Combining N-representability conditions on a budget: 9 electrons in 7 orbitals of the radical cation of glyoxylic acid

C₂H₂O₃⁺, the radical cation of glyoxylic acid (SMILES O=CC(=O)O, with its heavy atoms numbered from the left). Bond lengths in Å: O1–C2 1.15; C3–O4 1.17. We keep 9 electrons in 7 localized ROHF/6-31G orbitals of the doublet, and freeze the other 28. Filled in the mean field: 1 = sp(O1), 2 = sp(O4), 3 = π(O1–C2), 4 = π(C3–O4). Half filled: 5 = p(O1). Empty: 6 = π*(O1–C2), 7 = outer sp(O1). Outer orbitals lie beyond the valence shells.

H = Σ h_pq E_pq + ½ Σ (pq|rs)(E_pq E_rs − δ_qr E_ps), where E_pq = a_p†a_q + b_p†b_q, and a and b annihilate up and down electrons. Our bounds are for this finite model, defined by these rounded integrals, with h_pq = h_qp, (pq|rs) = (qp|rs) = (rs|pq) and all others zero. Repulsion integrals under 5 were replaced by their mean field. All energies are in millihartree.
h11 = −4541, h22 = −4089, h33 = −4054, h44 = −3748, h55 = −3868, h66 = −3168, h77 = −2499, h12 = 1, h13 = −1, h15 = 26, h17 = 626, h24 = 22, h25 = 15, h34 = 20, h36 = −508, h45 = 73, h46 = −30, h56 = −28, h57 = 37
(11|11) = 914, (11|22) = 154, (11|33) = 646, (11|44) = 185, (11|55) = 605, (11|66) = 464, (11|77) = 719, (22|22) = 889, (22|33) = 171, (22|44) = 667, (22|55) = 221, (22|66) = 192, (22|77) = 149, (33|33) = 646, (33|44) = 203, (33|55) = 534, (33|66) = 524, (33|77) = 530, (44|44) = 669, (44|55) = 255, (44|66) = 226, (44|77) = 174, (55|55) = 550, (55|66) = 439, (55|77) = 494, (66|66) = 574, (66|77) = 394, (77|77) = 622
(13|13) = 78, (15|15) = 82, (16|16) = 41, (17|17) = 154, (24|24) = 91, (25|25) = 9, (35|35) = 22, (36|36) = 148, (37|37) = 21, (45|45) = 43, (56|56) = 12, (57|57) = 22, (67|67) = 11
(11|17) = −230, (11|24) = −7, (11|25) = −10, (11|34) = −8, (11|36) = 203, (11|45) = −91, (11|46) = −13, (11|56) = −5, (11|57) = −6, (22|15) = −6, (22|24) = −5, (22|25) = 16, (22|34) = −7, (22|36) = −17, (22|45) = 117, (22|46) = 34, (22|56) = 12, (22|57) = −6, (33|17) = −132, (33|24) = −9, (33|25) = −10, (33|36) = 122, (33|45) = −72, (33|46) = −16, (44|15) = −7, (44|17) = −10, (44|24) = 7, (44|25) = 9, (44|34) = −6, (44|36) = −16, (44|45) = 98, (44|46) = 31, (44|56) = 11, (44|57) = −7, (55|17) = −131, (55|24) = −6, (55|25) = −9, (55|36) = 104, (55|45) = −67, (55|46) = −9, (55|57) = −5, (66|17) = −73, (66|24) = −10, (66|25) = −9, (66|36) = −27, (66|45) = −45, (66|46) = −18, (77|17) = −143, (77|24) = −7, (77|25) = −8, (77|34) = −5, (77|36) = 147, (77|45) = −70, (77|46) = −11, (77|57) = −5
(13|16) = 54, (13|37) = −11, (13|67) = −13, (14|15) = −16, (15|57) = −14, (16|37) = −10, (16|67) = −8, (17|36) = −77, (17|45) = 26, (24|25) = 27, (24|26) = 7, (25|45) = 5, (34|36) = −7, (35|56) = 12, (36|45) = −27, (37|67) = 13, (45|46) = 10

What is the best lower bound on the energy E of the lowest doublet that we can find, if the conditions that we add to P, Q and G may cost 4000 in all? The variational 2-RDM (two-electron reduced density matrix) lower bound, or bootstrap, is a semidefinite program. Its unknowns are the one- and two-body moments (expectation values), and it minimizes ⟨H⟩ under conditions that the true state meets. The moments that it finds, the minimizer, need not be those of any state. They can be taken real, and averaged over spin rotations. For an open shell, averaging over rotations makes the program smaller but the bound weaker. We start with the sum rules ⟨N⟩ = 9, ⟨E_pq N⟩ = 9⟨E_pq⟩ and ⟨S²⟩ = ¾, and with ⟨O†O⟩ ≥ 0 for every O that removes two electrons (the P condition), adds two (Q) or moves one (G).

For orbital 1, say, α1 = a1†a1, β1 = b1†b1, α1′ = 1 − α1, n1 = E11, m1 = 2 − n1, q1 = n1 − 1, S1 is its spin, and z1, s1 and d1 project on zero, single and double occupation. A configuration lists the number of electrons in each orbital. The upper bound comes from a trial state, here the lowest doublet eigenvector, at −22813.869. Its main configurations, with their weights rounded down, are 2222100 96.5%, 2202120 1.9%, 2212110 0.53%, 1212111 0.27%, 0222102 0.19%, 2211210 0.19%. Numbers are computed in floating point unless they are called proved. Proved bounds are rounded outwards. Unproved energies and gains can be off by 1 in their last digit, as we round them so that they add up. Working uses the printed numbers, an expectation value given without working uses the unrounded moments, and a 0 may be a small number rounded.

P, Q and G give −22816.999, which leaves a gap of 3.130. We show a few of the moments, rounded, in units of 10⁻⁴. We mostly pick ones that differ a lot from the trial state's, or that a test below depends on.
moment | meaning | trial state | minimizer
z3 | π(O1–C2) empty | 198 | 237
m1n7 | holes in sp(O1) times electrons in outer sp(O1) | 115 | 152
m3n6 | holes in π(O1–C2) times electrons in π*(O1–C2) | 891 | 991
n6n7 | electrons in π*(O1–C2) times electrons in outer sp(O1) | 32 | 101
S3·S5 | spin correlation of π(O1–C2) and p(O1) | 11 | 48
E63 | an electron from π(O1–C2) to π*(O1–C2) | −653 | −699
E53E65 | electrons from π(O1–C2) to p(O1) and from p(O1) to π*(O1–C2) | −348 | −760
Against the trial state, the minimizer changes the terms of H that move no electrons by +4.25. Among the others, it saves most on moving an electron from π(O1–C2) to π*(O1–C2) (−1.91), then a pair from sp(O1) to outer sp(O1) (−1.58), then a pair from π(O1–C2) to π*(O1–C2) (−1.37).

Erdahl's T1 condition is ⟨O†O + OO†⟩ ≥ 0 for any sum O of products of three annihilators. The three-body terms cancel. T2 is like T1, but for products of a creator followed by two annihilators. The negative eigenvalues of the whole T1 matrix, over spin orbitals, add up to −472 in those units, with most weight on products of the orbitals 356 (34%), 137 (18%), 136 (9%) and 157 (7%). Those of T2 add up to −2353, led by 3†35 (9%), 3†36 (8%), 6†56 (7%) and 5†36 (7%).

To find the numbered tests, we scan thousands of simple inequalities at the minimizer, and pick a few that it breaks, favouring short ones with a large estimated gain.

(1) The spin of p(O1) can couple to π(O1–C2) only while that holds one electron, and S3·S5 is −¾ in a singlet and ¼ in a triplet. So S3·S5 ≤ ¼ s3.
⟨¼ s3 − S3·S5⟩ = ¼(56) − 48 = −34, which is impossible. The trial state gives 13.9.

(2) An odd number of electrons in sp(O1), π*(O1–C2) and outer sp(O1) leaves a net spin. With Y = m1 + n6 − n7 − 1 and T = S1 + S6 + S7, Y + 2Tz is odd, so its square is at least 1, and averaging over rotations gives 3Y² + 4T² ≥ 3.
⟨Y²⟩ = ⟨1 − m1 − n6 + 3 n7 + 2 z1 + 2 d6 + 2 d7 + 2 m1n6 − 2 m1n7 − 2 n6n7⟩ = 10000 − 92 − 538 + 3(89) + 2(35) + 2(224) + 2(28) + 2(67) − 2(152) − 2(101) = 9839
⟨T²⟩ = ⟨¾ s1 + ¾ s6 + ¾ s7 + 2 S1·S6 + 2 S1·S7 + 2 S6·S7⟩ = ¾(22) + ¾(89) + ¾(33) + 2(3) + 2(−19) + 2(−14) = 48
⟨3Y² + 4T² − 3⟩ = 3(9839) + 4(48) − 30000 = −291, which is impossible. The trial state gives 102.

(3) This tests the amplitude for moving an electron from π(O1–C2) to π*(O1–C2) with the T2 operators u = a5†a3a6, v = b5†a3b3 and w = b5†a6b6, writing (u,v) for ⟨u†v + vu†⟩.
(u,u) = ⟨α3α5′α6 + α3′α5α6′⟩ = ⟨¼ m3 + ¼ n6 + ¼ m3q5 − ¼ m3n6 − ¼ q5n6 − ⅓ S3·S5 + ⅓ S3·S6 − ⅓ S5·S6⟩ = ¼(531) + ¼(538) + ¼(19) − ¼(991) − ¼(14) − ⅓(48) + ⅓(−47) − ⅓(−30) ≈ −0.9, which is already impossible
(v,v) = ⟨α3β3β5′ + α3′β3′β5⟩ = ⟨½ − ½ m3 − ½ q5 + z3 + ½ m3q5⟩ = 5000 − ½(531) − ½(54) + 237 + ½(19) = 4954
(w,w) = ⟨β5′α6β6 + β5α6′β6′⟩ = ⟨½ + ½ q5 − ½ n6 + d6 − ½ q5n6⟩ = 5000 + ½(54) − ½(538) + 224 − ½(14) = 4975
(u,v) = ⟨a6†b5†b3a5⟩ = ⟨⅙ E63 + ⅙ E63q5 + ⅓ E53E65⟩ = ⅙(−699) + ⅙(−35) + ⅓(−760) ≈ −376
(u,w) = ⟨−a5†b6†b5a3⟩ = ⟨−⅙ E63 − ⅙ E63q5 − ⅓ E53E65⟩ = −⅙(−699) − ⅙(−35) − ⅓(−760) ≈ 376
(v,w) = ⟨a6†b6†b3a3⟩ = ⟨½ E63²⟩ = ½(−2852) = −1426
For O = 20u + v − w, (O,O) = 400(−0.9) + 4954 + 4975 + 40(−376) − 40(376) − 2(−1426) = −17659, which is impossible. The trial state gives 2002.

(4) W = 2 S3·S6 − S3·S5 vanishes unless π(O1–C2) has an unpaired electron. If only orbital 6 has one too, W ≥ −3/2, and if only 5 has, W ≥ −¼. If both have, W is ¼ in the quartet and −¼ ± ½√7 in the doublets. So, rounding down, W ≥ −(13/8) s3.
⟨(13/8) s3 + 2 S3·S6 − S3·S5⟩ = (13/8)(56) + 2(−47) − 48 = −51, which is impossible. The trial state gives 53. Mixing in 51/104 ≈ 49% of the trial state would repair it, so alone it can close at most that much of the gap.

T2′ extends T2 by letting each of its two squares add its own single annihilators, on any of the same orbitals, to O. Braces limit O to some orbitals. Three sets in braces give the orbitals for each of O's three factors. Doublet or quartet limits O to that spin. We can ask that a few orbitals have a positive reduced density matrix, with only the electron numbers and spins that the other orbitals can complete. Its higher moments are new unknowns, shared with any other condition on those orbitals.
A condition's cost is its number of Lagrange multipliers: one for an equation or inequality, and r(r + 1)/2 for each spin block with r rows, which makes 3724 for P, Q and G. Its least eigenvalue is that of its matrix at the current minimizer, in the moments' units, with a row for each distinct product of operators. Its gain is the rise in the bound when we add it and solve again. A density matrix has a row for each allowed state. Higher moments are chosen to make the least eigenvalue as large as possible, even where kept conditions share them.
These are the candidates, each tried on its own. Some come from the tests. The others are of types drawn at random, with any orbitals picked from many choices for a large estimated gain, at this minimizer or at the one with another candidate added.
condition | cost | least eigenvalue | gain
(a) (4) alone | 1 | – | 0.071
(b) density matrix of {1,6,7} | 104 | −1.4 | 0.615
(c) quartet T1 | 630 | −7.2 | 0.165
(d) density matrix of {1,3,6,7} | 847 | −0.62 | 1.647
(e) density matrix of {1,4,5,7} | 847 | −0.57 | 0.848
(f) T1 on {1,3,5,6,7} | 875 | −76 | 2.047
(g) T2′ on {1,6,7}†{1,6}{3,6,7} | 981 | −21 | 0.901
(h) T1 on {3,6,7}{4,5,6}{1,3,4,7} | 1396 | −61 | 1.182

Do the gains add? We try some pairs.
conditions | cost | sum of their gains | gain together
(a) and (d) | 848 | 1.718 | 1.687
(a) and (e) | 848 | 0.919 | 0.903
(a) and (g) | 982 | 0.972 | 0.937
(a) and (h) | 1397 | 1.253 | 1.182
(b) and (g) | 1085 | 1.516 | 1.064
(c) and (d) | 1477 | 1.812 | 1.676
(c) and (f) | 1505 | 2.212 | 2.086
(d) and (f) | 1722 | 3.694 | 2.323
(d) and (g) | 1828 | 2.548 | 1.647
(d) and (h) | 2243 | 2.829 | 2.316
(e) and (h) | 2243 | 2.030 | 1.703
(f) and (g) | 1856 | 2.948 | 2.068
Of these pairs, (d) and (f) overlap most, by 1.371. No pair gains much more than its parts.

These are all the combinations that fit the budget and leave no room for another candidate.
conditions | cost | sum of their gains | gain together
(a), (b), (c), (d), (e) and (f) | 3304 | 5.393 | 2.494
(a), (b), (c), (d), (e) and (g) | 3410 | 4.247 | 1.886
(a), (b), (c), (d), (e) and (h) | 3825 | 4.528 | 2.423
(a), (b), (c), (d), (f) and (g) | 3438 | 5.446 | 2.359
(a), (b), (c), (d), (f) and (h) | 3853 | 5.727 | 2.444
(a), (b), (c), (d), (g) and (h) | 3959 | 4.581 | 2.317
(a), (b), (c), (e), (f) and (g) | 3438 | 4.647 | 2.364
(a), (b), (c), (e), (f) and (h) | 3853 | 4.928 | 2.402
(a), (b), (c), (e), (g) and (h) | 3959 | 3.782 | 2.130
(a), (b), (c), (f), (g) and (h) | 3987 | 4.981 | 2.275
(a), (b), (d), (e), (f) and (g) | 3655 | 6.129 | 2.489
(a), (d), (e), (f) and (h) | 3966 | 5.795 | 2.526
We keep (a), (d), (e), (f) and (h). Adding up the separate gains would have chosen (a), (b), (d), (e), (f) and (g), and lost 0.037.

The gap is now 0.604. What is still wrong with the minimizer?
moment | meaning | trial state | minimizer
m4 | holes in π(C3–O4) | 41 | 52
q5 | excess electrons in p(O1) | 39 | 50
s5 | p(O1) singly occupied | 9960 | 9949
E63 | an electron from π(O1–C2) to π*(O1–C2) | −653 | −668
E63E54 | electrons from π(O1–C2) to π*(O1–C2) and from π(C3–O4) to p(O1) | 609 | 703
Against the trial state, the minimizer changes the terms of H that move no electrons by +1.52. Among the others, it saves most on moving an electron from π(O1–C2) to π*(O1–C2) (−0.59), then two electrons from π(O1–C2) and π(C3–O4) to p(O1) and π*(O1–C2) (−0.51), then two electrons from sp(O1) and π(O1–C2) to π*(O1–C2) and outer sp(O1) (−0.33).

The negative eigenvalues of T1 add up to −15, led by 466 (24%), 366 (21%), 356 (14%) and 355 (11%). Those of T2 add up to −115, led by 3†36 (11%), 6†36 (11%), 3†46 (7%) and 3†35 (6%).

Leaving out each addition in turn would lose 0.000, 0.152, 0.082, 0.103 and 0.037. So (4) could now be dropped. For comparison, P, Q and G would leave 0.771 with all of T1 at a cost of 6958, or 0.131 with all of T2′ at a cost of 74781.

For the member of the multiplet with Sz = S, which S₊ annihilates, instead of the average over rotations, P, Q and G alone would cost 10675 and leave an energy gap of 1.421.

For the conditions that we kept, the Lagrange multipliers write H as a constant plus terms with nonnegative expectation values (a sum-of-squares certificate, too long to print). Rounding them and the trial state, checking in exact arithmetic and rounding the result outwards proves −22814.474 ≤ E ≤ −22813.869.
Evaluating the certificate in the trial state shows where the remaining gap is, rounded so as to add up: 0.040 in Q, 0.359 in G, 0.076 in the density matrix of {1,3,6,7}, 0.025 in the density matrix of {1,4,5,7}, 0.054 in T1 on {1,3,5,6,7} and 0.050 in T1 on {3,6,7}{4,5,6}{1,3,4,7}. The other conditions have under 0.001 each.